Sharing out the kinetic energy in H₇⁶⁺ as a piece of the body-centred cubic lattice

Nuclei 1–7, each of charge 1, are fixed at (0,2,1), (1,1,0), (1,3,2), (2,0,1), (2,2,1), (3,1,2) and (3,3,2), in units of 1.2/√3. An electron in ℝ³, at distances r₁, …, r₇ from them, has H = −½Δ − 1/r₁ − … − 1/r₇ in atomic units. How well do fragments of fewer than 7 nuclei bound its ground energy E from below?

Bounds are rounded outwards (lower ones down, upper ones up). Gaps, and the percentages of them closed, come from the printed bounds.

The point group Cs makes the sites within {1,4} and {3,6} equivalent. The distances are
site | to 1 | to 2 | to 3 | to 4 | to 5 | to 6 | to 7
1 | 0 | 1.2 | 1.2 | 1.96 | 1.39 | 2.30 | 2.30
2 | 1.2 | 0 | 1.96 | 1.2 | 1.2 | 1.96 | 2.4
3 | 1.2 | 1.96 | 0 | 2.30 | 1.2 | 1.96 | 1.39
5 | 1.39 | 1.2 | 1.2 | 1.39 | 0 | 1.2 | 1.2
7 | 2.30 | 2.4 | 1.39 | 2.30 | 1.2 | 1.39 | 0

If H is an average of Hamiltonians with charges on fewer sites, E is at least the average of their ground energies, since H's ground state is a trial state for each of these fragments. If each fragment's weight is shared among its images under Cs, it's enough to match the total charges 2 on {1,4}, 1 on {2}, 2 on {3,6}, 1 on {5} and 1 on {7}. Single atoms do best with charge 7 each and the weights 2/7, 1/7, 2/7, 1/7 and 1/7, which gives E ≥ −24.5. For more sites, a search with linear programs picks weights, and charges in steps of 0.5. Beyond pairs it skips some sets of sites, favouring the most spread out. Pairs are certified in spheroidal coordinates, larger fragments by Birman–Schwinger.

With nearest-neighbour pairs:
−½Δ − 3/r₁ − 4/r₂ (sites 1.2 apart) ≥ −10.58, weight 1/6
−½Δ − 3/r₁ − 4/r₃ (sites 1.2 apart) ≥ −10.58, weight 1/2
−½Δ − 4/r₂ − 3/r₅ (sites 1.2 apart) ≥ −10.58, weight 1/12
−½Δ − 3/r₅ − 4/r₇ (sites 1.2 apart) ≥ −10.58, weight 1/4
The charges add up: (1/6)(3) + (1/2)(3) = 2 on {1,4}; (1/6)(4) + (1/12)(4) = 1 on {2}; (1/2)(4) = 2 on {3,6}; (1/12)(3) + (1/4)(3) = 1 on {5}; (1/4)(4) = 1 on {7}. So E ≥ −(1/6)(10.58) − (1/2)(10.58) − (1/12)(10.58) − (1/4)(10.58) ≥ −10.58.

With all pairs:
−½Δ − 3.5/r₁ − 3.5/r₅ (sites 1.39 apart) ≥ −8.99, weight 2/7
−½Δ − 3.5/r₁ − 3.5/r₆ (sites 2.30 apart) ≥ −7.68, weight 2/7
−½Δ − 3.5/r₂ − 3.5/r₇ (sites 2.4 apart) ≥ −7.61, weight 2/7
−½Δ − 3.5/r₃ − 3.5/r₆ (sites 1.96 apart) ≥ −7.99, weight 1/7
The charges add up: (2/7)(3.5) + (2/7)(3.5) = 2 on {1,4}; (2/7)(3.5) = 1 on {2}; (2/7)(3.5) + (1/7)(7) = 2 on {3,6}; (2/7)(3.5) = 1 on {5}; (2/7)(3.5) = 1 on {7}. So E ≥ −(2/7)(8.99) − (2/7)(7.68) − (2/7)(7.61) − (1/7)(7.99) ≥ −8.08.

With triples:
−½Δ − 2/r₁ − 2/r₄ − 2/r₅ (sites 1.96, 1.39, 1.39 apart) ≥ −5.25, weight 3/26
−½Δ − 2.5/r₁ − 2.5/r₄ − 2.5/r₅ ≥ −7.12, weight 4/65
−½Δ − 2/r₁ − 2/r₄ − 2/r₇ (sites 1.96, 2.30, 2.30 apart) ≥ −4.19, weight 3/26
−½Δ − 2.5/r₁ − 2/r₅ − 2.5/r₇ (sites 1.39, 2.30, 1.2 apart) ≥ −6.40, weight 4/13
−½Δ − 2.5/r₂ − 2.5/r₃ − 2.5/r₆ (sites 1.96, 1.96, 1.96 apart) ≥ −6.05, weight 2/5
The charges add up: (3/26)(4) + (4/65)(5) + (3/26)(4) + (4/13)(2.5) = 2 on {1,4}; (2/5)(2.5) = 1 on {2}; (2/5)(5) = 2 on {3,6}; (3/26)(2) + (4/65)(2.5) + (4/13)(2) = 1 on {5}; (3/26)(2) + (4/13)(2.5) = 1 on {7}. So E ≥ −(3/26)(5.25) − (4/65)(7.12) − (3/26)(4.19) − (4/13)(6.40) − (2/5)(6.05) ≥ −5.92.

With quadruples:
−½Δ − 1.5/r₁ − 2/r₂ − 2/r₃ − 2.5/r₆ (sites 1.2, 1.2, 2.30, 1.96, 1.96, 1.96 apart) ≥ −6.25, weight 4/45
−½Δ − 2/r₁ − 2/r₄ − 1/r₅ − 2/r₇ (sites 1.96, 1.39, 2.30, 1.39, 2.30, 1.2 apart) ≥ −5.20, weight 7/15
−½Δ − 1.5/r₂ − 1.5/r₃ − 1/r₅ − 1.5/r₆ (sites 1.96, 1.2, 1.96, 1.2, 1.96, 1.2 apart) ≥ −4.17, weight 2/15
−½Δ − 2/r₂ − 2/r₃ − 1.5/r₅ − 2/r₆ ≥ −6.29, weight 4/15
−½Δ − 2/r₂ − 1.5/r₃ − 1.5/r₆ − 1.5/r₇ (sites 1.96, 1.96, 2.4, 1.96, 1.39, 1.39 apart) ≥ −4.64, weight 2/45
The charges add up: (4/45)(1.5) + (7/15)(4) = 2 on {1,4}; (4/45)(2) + (2/15)(1.5) + (4/15)(2) + (2/45)(2) = 1 on {2}; (4/45)(4.5) + (2/15)(3) + (4/15)(4) + (2/45)(3) = 2 on {3,6}; (7/15)(1) + (2/15)(1) + (4/15)(1.5) = 1 on {5}; (7/15)(2) + (2/45)(1.5) = 1 on {7}. So E ≥ −(4/45)(6.25) − (7/15)(5.20) − (2/15)(4.17) − (4/15)(6.29) − (2/45)(4.64) ≥ −5.43.

All 7 nuclei together, with 9 Sturmian shells each, give −5.1372 ≤ E ≤ −5.1290 in 2.5 s. Gaps are measured from −5.1290.
fragments | site sets tried | lower | gap/(−E) | previous gap closed | added time
atoms | 5 | −24.5 | 378% | – | –
nearest-neighbour pairs | 5 | −10.58 | 106% | 72% | 0.5 s
all pairs | 13 | −8.08 | 58% | 46% | 0.5 s
triples | 11 | −5.92 | 15% | 73% | 16 s
quadruples | 9 | −5.43 | 5.9% | 62% | 26 s

By weight, the chosen pairs are 2.02 apart, against 1.65 over all 21 pairs. Searching again without one pair and its equivalents takes −8.08 to −8.21 for {1,5}, −8.19 for {2,7}, −8.17 for {1,6} and −8.12 for {3,6}. The pair bound lets each fragment choose its own state, with these uncertified moments:
state | ⟨−½Δ⟩ | ⟨1/r⟩ at 1,4 | ⟨1/r⟩ at 2 | ⟨1/r⟩ at 3,6 | ⟨1/r⟩ at 5 | ⟨1/r⟩ at 7
{1,5}, charges 3.5, 3.5 | 5.39 | 2.05 | – | – | 2.05 | –
{1,6}, charges 3.5, 3.5 | 5.97 | 1.95 | – | 1.95 | – | –
{2,7}, charges 3.5, 3.5 | 6.00 | – | 1.94 | – | – | 1.94
{3,6}, charges 3.5, 3.5 | 5.80 | – | – | 1.97 | – | –
all 7 | 1.2 | 0.812 | 0.887 | 0.850 | 1.36 | 0.750
On average they pay 5.79 of kinetic energy for 13.9 of attraction, where the real state pays 1.2 for 6.3.

The nuclei repel by at least 13.75, so the −10.58 from nearest-neighbour pairs, unlike the atoms' bound, puts this geometry above −0.5, the energy of hydrogen and 6 distant bare nuclei.